Confining the equilibrium size of ³B₁ in two electrons on three charges 3/4 (isosceles triangle with apex angle 90°)

Two electrons move in the continuum around fixed point charges: X(1) and X(3) are each a distance R from X(2), at an angle of 90°. In atomic units Ĥ = h₁ + h₂ + 1/r₁₂ + C/R, with h = −∇²/2 − (3/4)/r_X(1) − (3/4)/r_X(2) − (3/4)/r_X(3). Here C/R is the centres' exact repulsion, so C is 2·(9/16)/1 + (9/16)/1.414 ≈ 1.523. The point group is C2v, with X(1) at (0, 0.71, −0.24)R, X(2) at (0, 0, 0.47)R and X(3) at (0, −0.71, −0.24)R. E(R) is the lowest level in ³B₁ (transforming like x). Where is its minimum, with the shape held fixed?

Bounds are rounded outwards (lower ones down, upper ones up), C is rounded down in the bound for small R, and each chord's constant term comes from its rounded slope. Gaps and the percentage come from the printed numbers, and the gaps are rounded up.

At each size, h is replaced by certified lower bounds on its levels, and 1/r₁₂ by the smaller (Q r₁₂ Q)⁻¹ on a set Q of orbital pairs. That is Bazley's lower bound on E, and it also gives a ρ below the next level. A normalized ψ of K correlated Gaussians gives the upper bound λ, with residual r = (Ĥ − λ)ψ. For a shift c that makes Ĥ + c positive, (Ĥ − E)(Ĥ − ρ)/(Ĥ + c) ≥ 0. This weighted form of Temple's inequality puts E within the gap μ(ρ + c)/(ρ − λ) of λ, for a certified μ ≥ ⟨r|(Ĥ + c)⁻¹|r⟩, rounded up far enough to cover the rounding of λ. An uncertified scan with a small basis locates the well and guides the choice of sizes. At R = 2.43, where ρ = −0.462 and c = 2.144:

K | λ | weighted gap
8 | −0.5157 | 0.00641·1.682/0.0537 ≤ 0.2008
16 | −0.5180 | 0.00133·1.682/0.0560 ≤ 0.0400
32 | −0.51856 | 0.000203·1.682/0.05656 ≤ 0.00604
64 | −0.51863 | 4.22×10⁻⁵·1.682/0.05663 ≤ 0.00126
128 | −0.518647 | 8.86×10⁻⁶·1.682/0.056647 ≤ 0.000264
256 | −0.5186505 | 2.23×10⁻⁶·1.682/0.0566505 ≤ 0.0000663

The well's lowest upper bound is U = −0.5186505, at R = 2.43. Other sizes, each with its own c, can do with fewer Gaussians where they lie well above that:

R | Bazley | ρ | K | λ | weighted gap | best lower bound L | seconds
1 | −0.2299 | −0.145 | 8 | −0.2246 | 0.00644·3.233/0.0796 ≤ 0.2616 | −0.2299 | 15
1.8 | −0.4981 | −0.418 | 32 | −0.49531 | 0.000167·2.277/0.07731 ≤ 0.00492 | −0.4981 | 15
2.24 | −0.5196 | −0.445 | 256 | −0.5171671 | 2.34×10⁻⁶·1.786/0.0721671 ≤ 0.0000580 | −0.5172251 | 84
2.37 | −0.5212 | −0.448 | 256 | −0.5185173 | 2.31×10⁻⁶·1.72/0.0705173 ≤ 0.0000564 | −0.5185737 | 100
2.43 | −0.5210 | −0.462 | 256 | −0.5186505 | 2.23×10⁻⁶·1.682/0.0566505 ≤ 0.0000663 | −0.5187168 | 110
2.49 | −0.5208 | −0.463 | 256 | −0.5185235 | 2.01×10⁻⁶·1.676/0.0555235 ≤ 0.0000607 | −0.5185842 | 120
2.63 | −0.5198 | −0.464 | 256 | −0.5173771 | 2.28×10⁻⁶·1.628/0.0533771 ≤ 0.0000696 | −0.5174467 | 84
3.2 | −0.5070 | −0.456 | 64 | −0.50518 | 4.72×10⁻⁵·1.519/0.04918 ≤ 0.00146 | −0.50664 | 18
5.5 | −0.4424 | −0.421 | 8 | −0.4371 | 0.00544·1.473/0.0161 ≤ 0.4978 | −0.4424 | 12
12 | −0.4251 | −0.426 | 32 | −0.382 | no bound | −0.4251 | 32

Scaling lengths by R turns R²Ĥ into a kinetic energy plus R times a fixed potential, so R²E is concave and lies above its chords. Between sizes a and b, R²(E − U) is therefore at least its own chord less |U|(R − a)(b − R). Give each size with L > U the reach w = R√((L − U)/|U|), rounded down. By Cauchy–Schwarz, E stays above U between two sizes whose reaches add up to more than the step between them:

R | L − U | w | w + next w, against the step
1 | 0.2887505 | 0.746 | 1.104 > 0.8
1.8 | 0.0205505 | 0.358 | 0.475 > 0.44
2.24 | 0.0014254 | 0.117 | 0.1458 > 0.13
2.37 | 0.0000768 | 0.0288 | —
2.43 | −0.0000663 | no reach | —
2.49 | 0.0000663 | 0.0281 | 0.1541 > 0.14
2.63 | 0.0012038 | 0.126 | 0.612 > 0.57
3.2 | 0.0120105 | 0.486 | 2.586 > 2.3
5.5 | 0.0762505 | 2.1 | 7.19 > 6.5
12 | 0.0935505 | 5.09 | —

For small R, uniting the centres and dropping the electrons' repulsion (1s 2s, charge 9/4) gives E ≥ −3.1640625 + 1.5227/R, which is at least −0.12 up to R = 0.5. Its reach there is 0.438, and 1.184 > 0.5 joins it to R = 1. Over R ≤ 12, then, E is lowest between R = 2.37 and 2.49 (±2.5%), which proves a local minimum. The chords there, rounded down to R²E ≥ 3.0198950 − 2.5032370R and 3.1053035 − 2.5383845R, keep E above −0.518743 and −0.518742, so that minimum is in [−0.518743, −0.5186505]. Reaching R = 12 from there costs at least 0.0935505. The minimum is at least 0.043757 above separated centres with one 1s electron on a charge 3/4 and one 1s electron on another charge 3/4 (−9/32 − 9/32 = −0.5625). Bazley's bounds alone first exceed U at R = 1.8 and 3.2, going outwards.